Anisotropic Rabi model: bounds on ⟨a†a⟩

A doublet (σz = ±1, σ₊ = σ₋† = |↑⟩⟨↓|) couples to an untruncated oscillator a. In units of a's quantum,
H = a†a + 2.5σz + 1.5(aσ₊ + a†σ₋) + 0.2(a†σ₊ + aσ₋).
Enclose ⟨a†a⟩ in the lowest of the states that H connects to |0,↑⟩ (no quanta).

Bounds are rounded outwards (lower ones down, upper ones up), and pivots are rounded down. Widths come from the printed numbers.

aσ₋ annihilates |0,↑⟩, and a†σ₋ and a†σ₊ alternately generate |0,↑⟩, |1,↓⟩, |2,↑⟩, |3,↓⟩, |4,↑⟩, …. In this chain d(n) = ⟨n|H|n⟩ and β(n) = ⟨n−1|H|n⟩², counting sites from 0.
|2j,↑⟩: d(2j) = 2j + 2.5, β(2j) = 0.04(2j).
|2j+1,↓⟩: d(2j+1) = (2j+1) − 2.5 = 2j − 1.5, β(2j+1) = 2.25(2j+1).
Thus d = 2.5, −1.5, 4.5, 0.5, 6.5, 2.5, 8.5, 4.5, … and β = 0, 2.25, 0.08, 6.75, 0.16, 11.25, 0.24, 15.75, ….

The lowest state is a trial state for H + εa†a, whose lowest level therefore obeys E(ε) ≤ E(0) + ε⟨a†a⟩. So E(0) is needed from above, and E(±ε) from below. The state ψ = (66, −200, 15, −15, 1) has Σψ² = 44807 and Σdψ² = 10890 − 60000 + 1012.5 + 112.5 + 6.5 = −47978.5, and the links subtract 2(13200√2.25 + 3000√0.08 + 225√6.75 + 15√0.16) ≥ 42478.1, so ⟨H⟩ ≤ (−47978.5 − 42478.1)/44807 ≤ −2.0188. Its own value of a†a, (40000 + 450 + 675 + 4)/44807 ≈ 0.918, is no bound.

For ε = 0.05, d(2j) = 2.1j + 2.5 and d(2j+1) = 2.1j − 1.45. For any weight q > 0, a link can lower the energy by at most qψ(n)² + (β/q)ψ(n−1)², by a completed square. So H ≥ diag R, with R(n) = d(n) − q(n) − β(n+1)/q(n+1) and q(0) = 0. The weights q(2j) = 0.625(2j) and q(2j+1) = 0.625(2j+1) give
R(2j) = 2.1j + 2.5 − 0.625(2j) − 3.6 = 0.85j − 1.1,
R(2j+1) = 2.1j − 1.45 − 0.625(2j+1) − 0.064 = 0.85j − 2.139.
Beyond site 4, R(n) ≥ R(5) = −0.439 ≥ x = −1.9733, so there the pivots of H − x, eliminated inwards by p(n) = d(n) − x − β(n+1)/p(n+1), are at least q(n). From q(5) = 3.125, rounding down:
p(4): 8.6733 − 11.25/3.125 → 5.0733
p(3): 2.6233 − 0.16/5.0733 → 2.5917
p(2): 6.5733 − 6.75/2.5917 → 3.9688
p(1): 0.5233 − 0.08/3.9688 → 0.5031
p(0): 4.4733 − 2.25/0.5031 → 0.001
All are positive, so E(0.05) ≥ −1.9733.

For ε = −0.05, d(2j) = 1.9j + 2.5 and d(2j+1) = 1.9j − 1.55. The same q gives R(2j) = 0.65j − 1.1 and R(2j+1) = 0.65j − 2.239. Beyond site 4, R(n) ≥ R(5) = −0.939 ≥ x = −2.065, and from q(5) = 3.125:
p(4): 8.365 − 11.25/3.125 → 4.765
p(3): 2.415 − 0.16/4.765 → 2.3814
p(2): 6.465 − 6.75/2.3814 → 3.6305
p(1): 0.515 − 0.08/3.6305 → 0.4929
p(0): 4.565 − 2.25/0.4929 → 0.0001
So E(−0.05) ≥ −2.065.

Hence ⟨a†a⟩ ≥ (−1.9733 + 2.0188)/0.05 = 0.91 and ⟨a†a⟩ ≤ (−2.0188 + 2.065)/0.05 = 0.924. With more digits in the energies, and ⟨a†a⟩ ≈ 0.917 as the scale:
last site kept | ε | lower | upper | width/⟨a†a⟩
2 | ±0.1 | 0.77 | 1.05 | 0.31
2 | ±0.01 | −0.45 | 2.27 | 3.0
2 | ±0.001 | −12.7 | 14.5 | 30
4 | ±0.1 | 0.912 | 0.924 | 0.013
4 | ±0.01 | 0.909 | 0.926 | 0.019
4 | ±0.001 | 0.84 | 1.00 | 0.17
8 | ±0.1 | 0.9135 | 0.9222 | 0.0095
8 | ±0.01 | 0.91706 | 0.91792 | 9.4e-4
8 | ±0.001 | 0.917440 | 0.917527 | 9.5e-5

The curvature −E″(0) ≈ 0.085 adds about 0.085|ε| to the width at small ε, while errors in the energies are divided by |ε|. From the row with last site 8 and ε = ±0.001, 0.917440 ≤ ⟨a†a⟩ ≤ 0.917527.